Two qubits, and two modes with anisotropic coupling

With Pauli matrices X, Y, Z and untruncated oscillators a and b, in units of a's quantum,
H = 1.5Z₁ + 3Z₂ + a†a + 1.5b†b + [(0.6X₁ + 0.3iY₁ + 0.3X₂ + 0.15iY₂)a† + h.c.] + [(0.6X₁ − 0.3iY₁)b† + h.c.].
Bound the ground energy E from below, by sums of squares and by constraints on the ground state's moments.

Bounds are rounded outwards (lower ones down, upper ones up). Gaps and percentages come from the printed numbers, unless stated otherwise.

H is real and commutes with Z₁Z₂(−1)^(a†a + b†b). A Ritz state with up to 8 quanta gives E ≤ −4.77348200, which is S ≈ 0.273 below the uncoupled level at −4.500. Dropping the squares A†A with A = 0.6X₁ + 0.3iY₁ + 0.3X₂ + 0.15iY₂ + a and 1.5A†A with A = 0.4X₁ − 0.2iY₁ + b leaves −0.8625 + 1.62Z₁ + 3.09Z₂ − 0.36X₁X₂ − 0.09Y₁Y₂, so E ≥ −5.5803, a gap of 3.0 S.

Any other squares A†A may be dropped too, if what remains acts on the qubits alone. Letting A combine a, a†, b, b† and qubit operators of the same symmetry gives −4.8020, closing 96% of that gap. Further terms in A, the best pair first, with the runners-up in brackets:
Z₁a and Z₁a†: −4.7768, 99.6% closed (in their place, the pair with Z₁Z₂a would reach about −4.7774 and that with X₁X₂a −4.7918).

Pruned and rounded, such a certificate is H = R + Σ Qᵢⱼvᵢ†vⱼ, with Q positive semidefinite and given by its lower triangle:
v = (X₁, iY₁, X₂, iY₂, a, a†, b, b†),
Q = [0.91; −0.75, 0.69; 0, 0.01, 1.52; 0.01, 0, −1.5, 1.5; 0.27, −0.02, 0.1, −0.05, 0.81; 0.33, −0.32, 0.2, −0.2, 0, 0.19; 0.53, −0.39, 0, 0, −0.05, 0.07, 1.47; 0.07, −0.09, 0, 0, −0.07, 0.05, 0, 0.03].
Expanding reproduces H's terms with oscillators, here up to adjoints:
X₁a: 0.27 + 0.33 = 0.6
iY₁a: 0.02 − 0.32 = −0.3
X₂a: 0.1 + 0.2 = 0.3
iY₂a: 0.05 − 0.2 = −0.15
X₁b: 0.53 + 0.07 = 0.6
iY₁b: 0.39 − 0.09 = 0.3
a†a: 0.81 + 0.19 = 1
b†b: 1.47 + 0.03 = 1.5
ab: −0.07 + 0.07 = 0
b†a: −0.05 + 0.05 = 0
What remains is R = −4.84, so E ≥ −4.84. This short version closes 92% of the first gap.

Allowing every A that is linear in the oscillators is the same as minimizing ⟨H⟩ over moments of degree 2 with all ⟨A†A⟩ ≥ 0, and gives −4.77363. An eigenstate also has ⟨[H, O]⟩ = 0, which that optimum violates. Of the most violated cases, these four gain most, with shares from unrounded bounds:
[H, X₂b] = −0.6X₁X₂ + 0.3iY₁X₂ − 1.5X₂b + 6iY₂b − 0.3(Z₂ab − Z₂a†b) has the mean −0.0085. Imposed alone, it closes 6.5% of what is left.
[H, iY₂b] = −0.6iX₁Y₂ − 0.3Y₁Y₂ + 6X₂b − 1.5iY₂b − 0.6(Z₂ab + Z₂a†b) has the mean 0.0089. Imposed alone, it closes 6.0% of what is left.
[H, Z₁X₂b] = 0.3X₁X₂ − 0.6iY₁X₂ − 1.5Z₁X₂b + 6iZ₁Y₂b + 0.6(X₁X₂ab − X₁X₂a†b − X₁X₂b² + X₁X₂b†b) − 1.2i(Y₁X₂ab + Y₁X₂a†b + Y₁X₂b² + Y₁X₂b†b) − 0.3(Z₁Z₂ab − Z₁Z₂a†b) has the mean −0.0086. Imposed alone, it closes 5.7% of what is left.
[H, iZ₁Y₂b] = 0.3iX₁Y₂ + 0.6Y₁Y₂ + 6Z₁X₂b − 1.5iZ₁Y₂b + 0.6i(X₁Y₂ab − X₁Y₂a†b − X₁Y₂b² + X₁Y₂b†b) + 1.2(Y₁Y₂ab + Y₁Y₂a†b + Y₁Y₂b² + Y₁Y₂b†b) − 0.6(Z₁Z₂ab + Z₁Z₂a†b) has the mean 0.0082. Imposed alone, it closes 4.3% of what is left.
A ground state has ⟨O†[H, O]⟩ ≥ 0 as well, since O cannot lower its energy. The cases that limit the fourth moments are
O = a²: ⟨1.2X₁a†²a + 0.6iY₁a†²a + 0.6X₂a†²a + 0.3iY₂a†²a + 2a†²a²⟩ ≤ 0.
O = ab: ⟨0.6(X₁a†b†a + X₁a†b†b) − 0.3i(Y₁a†b†a − Y₁a†b†b) + 0.3X₂a†b†b + 0.15iY₂a†b†b + 2.5a†b†ab⟩ ≤ 0.
O = b²: ⟨1.2X₁b†²b − 0.6iY₁b†²b + 3b†²b²⟩ ≤ 0.

In the table O runs over the products whose commutator fits the degree, and ⟨Oᵢ†[H, Oⱼ]⟩ is a positive matrix.
constraints | moments | lower bound | gap/S | time
degree 2: squares | 65 | −4.77363 | 5.4e-4 | 20 ms
and [H, O] | 65 | −4.773532 | 1.8e-4 | 20 ms
and O†[H, O] | 65 | −4.773532 | 1.8e-4 | 50 ms
degree 4: squares alone | 291 | −4.77363 | 5.4e-4 | 0.3 s
and O†[H, O] for O = a², ab, b² | 291 | −4.7734895 | 2.7e-5 | 0.2 s
and [H, O] | 291 | −4.7734842 | 8.1e-6 | 0.3 s
and O†[H, O] | 291 | −4.77348202* | 7.3e-8 | 1 s
*Proved, but the solver was too inaccurate to tell whether these constraints give more.
Squares of degree 4 alone gain nothing, as their quartic terms cannot cancel. The solver's residuals are bounded with the ground state's ‖aᵏψ‖ ≤ 1.35ᵏ and ‖bᵏψ‖ ≤ 0.6ᵏ, which follow from taking those powers for O. Maximizing ⟨H⟩ under the last row's constraints gives E ≤ −4.7734819 with no trial state.

With ⟨H⟩ held below the Ritz bound, the sixth row encloses these moments of the equal mixture of ground states:
moment | first row's optimum (uncertified) | proved
⟨Z₁⟩ | −0.876 | [−0.8765, −0.8764]
⟨Z₂⟩ | −0.990 | [−0.9899, −0.9898]
⟨X₁a⟩ | −0.264 | [−0.2634, −0.2633]
⟨iY₁a⟩ | 0.200 | [0.1998, 0.1999]
⟨X₂a⟩ | −0.082 | [−0.0827, −0.0826]
⟨iY₂a⟩ | 0.064 | [0.0638, 0.0639]
⟨X₁b⟩ | −0.105 | [−0.1040, −0.1039]
⟨iY₁b⟩ | 0.049 | [0.0491, 0.0492]
⟨a²⟩ | 0.114 | [0.1132, 0.1134]